Temple and Lehmann bounds for the field of an exponential charge in the s wave

In the continuum in three dimensions, H = −½∇² + V(r) in atomic units, with V(r) = −1/r + (1/r + 0.25)e^(−0.5r). Bound the lowest level E with ℓ = 0, using N-term polynomials in r times r e^(−0.3r) or in r² times r e^(−0.025r²) as reduced radial functions. Errors are relative to the binding energy.

Bounds are rounded outwards (lower ones down, upper ones up), and Temple's parameter ρ is rounded down. Errors and the gap come from the printed numbers.

Temple's bound, E ≥ ⟨H⟩ − σ²/(ρ − ⟨H⟩) with σ² = ⟨H²⟩ − ⟨H⟩², follows from (H − E)(H − ρ) ≥ 0. It needs a ρ above ⟨H⟩ and no higher than the rest of this sector's spectrum. Interval arithmetic shows V ≥ −0.05391 − 0.000401375/sinh²(0.13r) − 0.1766895 sech²(0.13r). That Pöschl–Teller potential, a constant plus ½[α²s(s − 1)/sinh²(αr) − α²b(b + 1) sech²(αr)] with α = 0.13, s = 0.95 and b = 4.1, adds ½[−α²(b − s − 2n)²] to that constant for n nodes. It therefore has its second level at −0.05391 + ½[−(0.13·1.15)²] ≈ −0.06509, so take ρ = −0.066. For reference, node counting gives −0.12997330 < E < −0.12997329. The tables give the N-term Ritz upper bound, that state's variance and Temple bound, and Lehmann's lower bound. Brackets give errors from the middle of the node count's interval.

For u = r e^(−0.3r), Hu/u = −0.7/r − 0.045 + e^(−0.5r)/r + 0.25e^(−0.5r). ⟨1/r⟩ = 0.3, ⟨e^(−0.5r)/r⟩ = 54/605 ≈ 0.0892562 and ⟨e^(−0.5r)⟩ = 216/1331 ≈ 0.162284, so ⟨H⟩ ≈ −0.1251728. The square is 0.49/r² + 0.063/r + 0.002025 − 1.4e^(−0.5r)/r² − 0.44e^(−0.5r)/r − 0.0225e^(−0.5r) + e^(−r)/r² + 0.5e^(−r)/r + 0.0625e^(−r), so ⟨H²⟩ ≈ 0.08820000 + 0.01890000 + 0.00202500 − 0.13745455 − 0.03927273 − 0.00365139 + 0.06750000 + 0.02109375 + 0.00329590 ≈ 0.0206360 and σ² ≈ 0.0049678. Temple subtracts 0.0049678/0.059173 ≈ 0.08395.
With u normalized and ru added, the matrices of 1, H and H² are S ≈ [[1, 5], [5, 33.3333]], H ≈ [[−0.125173, −0.652068], [−0.652068, −3.65505]] and G ≈ [[0.020636, 0.0699898], [0.0699898, 0.481077]]. From the unrounded entries, Ritz's equation is λ² + 0.156816λ + 0.00387845 ≈ 0. Lehmann's bound, the best Temple bound in the span, is the root below ρ of det(G − ρH − λ(H − ρS)), here λ² − 0.841616λ − 0.127152 ≈ 0.
N | Ritz | its σ² | its Temple bound | Lehmann
1 | −0.1251 (3.7%) | 0.00497 | −0.210 (62%) | −0.210 (62%)
2 | −0.1260 (3.1%) | 0.00270 | −0.171 (32%) | −0.13077 (0.61%)
3 | −0.12928 (0.53%) | 0.000213 | −0.1327 (2.1%) | −0.13046 (0.37%)
4 | −0.129919 (0.042%) | 0.0000977 | −0.1315 (1.2%) | −0.13036 (0.30%)
6 | −0.129947 (0.020%) | 0.0000781 | −0.1312 (0.94%) | −0.13013 (0.12%)
8 | −0.1299716 (0.0013%) | 1.95×10⁻⁶ | −0.130003 (0.023%) | −0.1299779 (0.0035%)
At N = 8 (0.1 s), the Ritz state's innermost 1% of probability carries 70% of σ², and its outermost 1% carries 7%. The node count's ρ = −0.062 would take Lehmann's bound to −0.1299773 (0.0031%).

For u = r e^(−0.025r²), Hu/u = −1/r + 0.075 − 0.00125r² + e^(−0.5r)/r + 0.25e^(−0.5r). ⟨1/r⟩ = √5/(5√π) ≈ 0.2523133, ⟨r²⟩ = 30, ⟨e^(−0.5r)/r⟩ ≈ 0.05363194 and ⟨e^(−0.5r)⟩ ≈ 0.1292029, so ⟨H⟩ ≈ −0.1288806. The square is 1/r² − 0.15/r + 0.005625 + 0.0025r − 0.0001875r² + 0.0000015625r⁴ − 2e^(−0.5r)/r² − 0.35e^(−0.5r)/r + 0.0375e^(−0.5r) − 0.0025r e^(−0.5r) − 0.000625r²e^(−0.5r) + e^(−r)/r² + 0.5e^(−r)/r + 0.0625e^(−r), so ⟨H²⟩ ≈ 0.1000000000 − 0.0378469878 + 0.0056250000 + 0.0126156626 − 0.0056250000 + 0.0023437500 − 0.0794725249 − 0.0187711790 + 0.0048451097 − 0.0010665604 − 0.0010893543 + 0.0232326294 + 0.0099934789 + 0.0020285448 ≈ 0.016812569 and σ² ≈ 0.00020236. Temple subtracts 0.00020236/0.062881 ≈ 0.003218.
Adding r²u gives S ≈ [[1, 30], [30, 1500]], H ≈ [[−0.128881, −3.8089], [−3.8089, −140.901]] and G ≈ [[0.0168126, 0.497306], [0.497306, 16.4851]]. From the unrounded entries, Ritz's equation is λ² + 0.176147λ + 0.00608616 ≈ 0. Lehmann's is λ² + 0.140304λ + 0.00111019 ≈ 0.
N | Ritz | its σ² | its Temple bound | Lehmann
1 | −0.1288 (0.90%) | 0.000202 | −0.1321 (1.6%) | −0.1321 (1.6%)
2 | −0.1289 (0.83%) | 0.000190 | −0.1320 (1.6%) | −0.1319 (1.5%)
3 | −0.129877 (0.074%) | 0.0000368 | −0.13046 (0.37%) | −0.13040 (0.33%)
4 | −0.129903 (0.054%) | 0.0000265 | −0.13032 (0.27%) | −0.13027 (0.23%)
6 | −0.1299639 (0.0072%) | 5.64×10⁻⁶ | −0.130053 (0.061%) | −0.130044 (0.054%)
8 | −0.1299713 (0.0015%) | 1.65×10⁻⁶ | −0.129998 (0.019%) | −0.129996 (0.017%)
At N = 8 (2.7 s), the Ritz state's innermost 1% of probability carries 20% of σ², and its outermost 1% carries 12%.

With ρ = −0.066, the tables give at best −0.1299779 ≤ E ≤ −0.1299716, a gap of 0.0048%.